An exciton moving across a magnetic field

An electron and a hole with mass ratio m_h/m_e = 7 have pseudomomentum K = 2 across a field B = 0.5, which puts their guiding centres K/B = 4 apart. In units with reduced mass and Coulomb coupling 1, their relative motion has H = ½(p + A)² + (7/512)(x − 4)² + (7/512)y² − 1/r, with A = (−0.1875y, 0.1875x, 0). Enclose E, the lowest level with odd parity under z → −z, in the 3D continuum.

Bounds, including intermediate ones, are rounded outwards (lower ones down, upper ones up). Gaps and percentages come from the printed numbers.

Expanded, H = H₀ − 1/r with H₀ = ½p² + 0.03125ρ² − (7/64)x + 0.1875L_z + 7/32, where ρ² = x² + y². Its normal modes have Ω⁴ − (25/128)Ω² + 7.477e-4 = 0, or Ω = 0.0625 and 0.4375, and motion along z is free. So its spectrum in the sector starts at E₀ = 0.25.

By the diamagnetic inequality in the half-space z > 0, 0.365(p + A)² − 1/r ≥ −0.125/0.73. The rest of H is at least 0.0997, so E ≥ −0.0716. Giving 0.125p² to the attraction puts its level n = 2 at −0.125/0.25. Then H₀ − 0.125p² has Ω⁴ − (21/128)Ω² + 1.3733e-4 = 0, or Ω = 0.02901 and 0.4040; and a classical minimum of −21/128, so it's at least 0.0524. Together, E ≥ −0.4476. From above, the trial function r e^(−λr) with nℓ, m = 2p, 0 has ⟨H⟩ = 0.5λ² − 0.5λ + 7/32 + 0.09375/λ², and λ = 0.83 gives E ≤ 0.2843.

To prove E ≥ ε, show that H − ε has no negative eigenvalue. For a share t of the kinetic energy, write H − ε = [t(p² + λ²)/2 − 1/r] + W. The bracket is diagonal in the Sturmians, which are Coulomb functions with the common exponent λ and ⟨1/r⟩ = 1. Its entries are tλn − 1, with n = radial nodes + ℓ + 1, so only the first few are negative. If W ≥ 0, then W ≥ WP(PWP)⁻¹PW for any projector P (Aronszajn), and with P on a few Sturmians that leaves a finite matrix. For one function φ, with w = ⟨s, Wφ⟩ on each Sturmian s, the determinant changes sign, so that one negative eigenvalue is lifted, if ⟨φ, Wφ⟩ + Σw²/(tλn − 1) < 0. Sturmians left out of a table have w = 0.

Take t = 0.23, λ = 1.5 and ε = −0.2. Then H₀ − 0.115p² has Ω⁴ − 0.1665625Ω² + 1.681885e-4 = 0, or Ω = 0.03187411 and 0.4068741; and a classical minimum of −0.1363893, so it's at least 0.082984. That is at least ε + tλ²/2 = 0.05875, so W ≥ 0. For the single Sturmian φ with nℓ, m = 2p, 0, which L_z annihilates,
  Wφ = [2.31/r − 0.70625 + 0.03125ρ² − (7/64)x]φ.
The table has each operator's element between s and φ at λ = 1. By scaling, w is their sum with the weights −0.70625/1.5 ≈ −0.47083, 0.03125/1.5³ ≈ 0.0092593 and −0.109375/1.5² ≈ −0.048611, plus 2.31 for s = φ.
s (nℓ, m) | overlap | ρ² | x | w | tλn − 1 | w²/(tλn − 1)
2p, 0 | 2 | 6 | 0 | 1.424 | −0.31 | −6.541
3p, 0 | −1 | −9 | 0 | 0.3875 | 0.035 | 4.290
3d, 1 | 0 | 0 | −3√2/2 | 0.1031 | 0.035 | 0.3037
3d, −1 | 0 | 0 | 3√2/2 | −0.1031 | 0.035 | 0.3037
4p, 0 | 0 | 9√10/5 | 0 | 0.05270 | 0.38 | 0.0073
4d, 1 | 0 | 0 | √3/2 | −0.04210 | 0.38 | 0.0047
4d, −1 | 0 | 0 | −√3/2 | 0.04210 | 0.38 | 0.0047
4f, 0 | 0 | −12√10/5 | 0 | −0.07027 | 0.38 | 0.013
5p, 0 | 0 | −3√5/5 | 0 | −0.01242 | 0.725 | 2.1e-4
5f, 0 | 0 | 6√5/5 | 0 | 0.02485 | 0.725 | 8.5e-4
The last column and ⟨φ, Wφ⟩ = 1.424 add up to −0.19 < 0. That lifts the bracket's only negative entry, so E ≥ −0.2.

Now P takes all Sturmians with n ≤ N. The upper bound is Rayleigh–Ritz's in the same shells, with its own λ, and both are checked in interval arithmetic.
N | functions | λ | t | lower | upper | gap/binding | seconds, given λ
2 | 1 | 1.5 | 0.23 | −0.20 | 0.29 | 3.6 | 0.02
3 | 4 | 1.3 | 0.21 | −0.07 | 0.201 | 2.0 | 0.02
4 | 10 | 1.3 | 0.17 | 0.00 | 0.174 | 1.3 | 0.02
6 | 35 | 1.5 | 0.114 | 0.063 | 0.141 | 0.58 | 0.05
8 | 84 | 1.5 | 0.098 | 0.088 | 0.126 | 0.28 | 0.1
11 | 220 | 1.5 | 0.089 | 0.1069 | 0.1173 | 0.077 | 0.3
15 | 560 | 1.5 | 0.085 | 0.1124 | 0.1145 | 0.015 | 3
The binding energy obeys 0.1355 ≤ E₀ − E ≤ 0.1376, and relative gaps use its lower end. The earlier lower bounds fall short of the best upper one by 137% (diamagnetic inequality), 415% (shared kinetic energy) and 232% (one-function projection).

Perturbation theory from −1/8 adds 0.59375 at first order, and −1.65 (ℓ = 1), −0.9331 (ℓ = 2) and −0.975 (ℓ = 3) at second order. Its total, −3.09, is below the best lower bound by 2360% of the binding energy.

Keeping only the lowest angular momenta, at N = 11 and the same λ, with t searched afresh:
max ℓ | its weight in ψ at N = 15 (uncertified) | lower | upper
1 | 0.2200 | −0.18 | 0.28
2 | 0.2508 | −0.05 | 0.190
3 | 0.1819 | 0.016 | 0.165
4 | 0.1340 | 0.052 | 0.147
5 | 0.0879 | 0.070 | 0.136

The best Ritz function's moments (uncertified), with the first trial's in brackets, are ⟨1/r⟩ ≈ 0.216 (0.415), ⟨x²⟩ ≈ 10.8 (2.18), ⟨y²⟩ ≈ 1.79 (2.18), ⟨z²⟩ ≈ 20.3 (6.53), ⟨x⟩ ≈ 2.93 (0) and ⟨L_z⟩ ≈ −1.62 (0).

Other levels, bounded the same way:
sector | level | lower | upper | level − E ≥ | ≤
even in z | 1 | −0.24522 | −0.24520 | −0.35972 | −0.35760

Varying K/B, which leaves E₀ the same:
K/B | binding at least | at most
0.4 | 0.22358 | 0.22360
2.4 | 0.18563 | 0.18582
4 | 0.1355 | 0.1376